Casimir bounds for Cu₅ as an edge-capped square

All 5 sites are Cu²⁺ (s = 1/2). H = Σ J Sᵢ·Sⱼ over 6 bonds (model values, cm⁻¹):
J = 100 on 1–5, 2–5
J = 60 on 1–2, 3–4
J = 40 on 1–4, 2–3
Bound E₀, the lowest of its 32 energies, by splitting H into solvable pieces.

Bounds are rounded outwards (lower ones down, upper ones up). Gaps, the slack and its shares come from the printed numbers.

If H is a sum of pieces, E₀ is at least the sum of their lowest eigenvalues. S(A) sums the spins on the sites A, so S(A)² = Σ s(s+1) + 2Σ Sᵢ·Sⱼ. Two such spins of sizes a and b, coupled to c (written a ⊗ b → c), have S(A)·S(B) = [c(c+1) − a(a+1) − b(b+1)]/2. Images are under (1 2)(3 4).

Minimizing each bond, E₀ ≥ −2×60×(1/2)×(1/2 + 1) − 2×40×(1/2)×(1/2 + 1) − 2×100×(1/2)×(1/2 + 1) = −300. That would need S₁·S(2,4,5) = −3×0.75 = −2.25, below its minimum −1.25.

A star is a site with some of its neighbours. A linear program shares the couplings among stars:
  10 S₁·S(2,4,5) ≥ −10×(1/2)×(3/2 + 1) = −12.5; likewise S₂·S(1,3,5)
  20 S₁·S(2,5) ≥ −20×(1/2)×(1 + 1) = −20; likewise S₂·S(1,5)
  30 S₃·S(2,4) ≥ −30×(1/2)×(1 + 1) = −30; likewise S₄·S(1,3)
  70 S₅·S(1,2) ≥ −70×(1/2)×(1 + 1) = −70
Pairs in several pieces get their full J: 2×20 + 2×10 = 60 on 1–2; 30 + 10 = 40 on 1–4; 70 + 20 + 10 = 100 on 1–5; 2×30 = 60 on 3–4 (and pairs equivalent by symmetry). So E₀ ≥ −2×12.5 − 2×20 − 2×30 − 70 = −195. No weights do better: ⟨Sᵢ·Sⱼ⟩ = −0.5 on 1–2, 1–5, 2–5; −0.25 on 1–4, 2–3; −0.75 on 3–4 obeys all such inequalities at this energy. But it makes S(1,2,5)² = 2.25 + 2×(−3×0.5) = −0.75, below its minimum 0.75.

Adding triangles:
  10 S₁·S(4,5) ≥ −10×(1/2)×(1 + 1) = −10; likewise S₂·S(3,5)
  30 S(1,2,5)² ≥ 30×(1/2)×(3/2) = 22.5
  30 S₃·S(2,4) ≥ −30×(1/2)×(1 + 1) = −30; likewise S₄·S(1,3)
  30 S₅·S(1,2) ≥ −30×(1/2)×(1 + 1) = −30
Pairs in several pieces get their full J: 30 + 10 = 40 on 1–4; 60 + 30 + 10 = 100 on 1–5; 2×30 = 60 on 3–4 (and pairs equivalent by symmetry). Subtract the squares' s(s+1) terms, 90×0.75 = 67.5. So E₀ ≥ −2×10 + 22.5 − 2×30 − 30 − 67.5 = −155. Bicliques such as S(1,3)·S(2,4) gain nothing.

S(A)², S(B)² and S(A)·S(B) commute, so mixed pieces are solvable too, bonded or not:
  4 S(3,4)·S(1,2,5) + 2 S(3,4)² + 46 S(1,2,5)² is least at 1 ⊗ 1/2 → 1/2: 4×(−1) + 2×2 + 46×0.75 = 34.5
  6 S₃·S(2,4,5) + S(2,4,5)² is least at 1/2 ⊗ 3/2 → 1: 6×(−1.25) + 3.75 = −3.75 [2 images]
  −16 S₁·S(2,3) + 4 S(2,3)² is least at 1/2 ⊗ 1 → 3/2: −16×0.5 + 4×2 = 0 [2 images]
  11 S(1,3,4)² ≥ 11×(1/2)×(3/2) = 8.25; likewise S(2,3,4)²
  −12 S₃·S(1,5) + 3 S(1,5)² is least at 1/2 ⊗ 1 → 3/2: −12×0.5 + 3×2 = 0 [2 images]
Pairs in several pieces get their full J: 92 − 2×16 = 60 on 1–2; 22 + 4 + 2 − 12 − 16 = 0 on 1–3; 22 + 8 + 6 + 4 = 40 on 1–4; 92 + 6 + 2 = 100 on 1–5; 2×22 + 2×6 + 4 = 60 on 3–4; 6 + 4 + 2 − 12 = 0 on 3–5 (and pairs equivalent by symmetry). Subtract the squares' s(s+1) terms, 242×0.75 = 181.5. So E₀ ≥ 34.5 − 2×3.75 + 2×8.25 − 181.5 = −138.

Any state's mean energy bounds E₀ from above. A collinear state with 2, 4 down frustrates 1–5 and gives −25 − 2×15 − 2×10 + 25 = −50. In a coupled state Sᵢ acts as gᵢS(A) (projection theorem), with g = 1 at first. Joining A to B adds the energy K times the product S(A)·S(B), where K = Σ J gᵢgⱼ over the bonds between them:
  Align S(1,2) to 1: g = 1/2, inner bonds 60×0.25 = 15.
  S₃ with S₄, 1/2 ⊗ 1/2 → 0: product (0 − 0.75 − 0.75)/2 = −0.75, K = 60, energy −45.
  S(1,2) with S₅, 1 ⊗ 1/2 → 1/2: product (0.75 − 2 − 0.75)/2 = −1, K = 2×100×(1/2) = 100, energy −100.
So E₀ ≤ 15 − 45 − 100 = −130, with S = 1/2 carried by S(1,2,5).

method | certified E₀ | relative gap to −133.8516
6 bonds | ≥ −300.00 | 124%
+ 11 stars | ≥ −195.00 | 46%
+ 1 triangle | ≥ −155.00 | 16%
+ 1 biclique | ≥ −155.00 | 16%
9 pieces as above | ≥ −138.00 | 3.1%
SDP, ⟨O†O⟩ ≥ 0 for O linear in the spins (6 moments, <0.1 s) | ≥ −198.53 | 48%
SDP, O quadratic (15 moments, <0.1 s) | ≥ −133.8517 | <0.001%
collinear | ≤ −50.00 | 63%
coupled | ≤ −130.00 | 2.9%
diagonalization (blocks ≤ 5, <0.1 s) | −133.8517 to −133.8516 | 0

Uncertified ⟨Sᵢ·Sⱼ⟩, averaged over images, in the ground state (coupled state in brackets): 0.214 (0.250) on 1–2, −0.093 (0.000) on 1–4, −0.482 (−0.500) on 1–5, −0.714 (−0.750) on 3–4. The last split's slack, −133.8516 + 138 = 4.1484, divides among its pieces by how far their means in that state (from unrounded correlations) exceed their minima:
piece | mean | minimum | share with images
11 S(1,3,4)² | 9.04 | 8.25 | 38%
−12 S₃·S(1,5) + 3 S(1,5)² | 0.71 | 0 | 34%
−16 S₁·S(2,3) + 4 S(2,3)² | 0.34 | 0 | 16%
6 S₃·S(2,4,5) + S(2,4,5)² | −3.51 | −3.75 | 12%
4 S(3,4)·S(1,2,5) + 2 S(3,4)² + 46 S(1,2,5)² | 34.5 | 34.5 | 0%

Diagonalization finds S = 1/2 for the ground state. It puts other total spins, led by 3/2, above −58.45, so at least 75.4016 cm⁻¹ higher.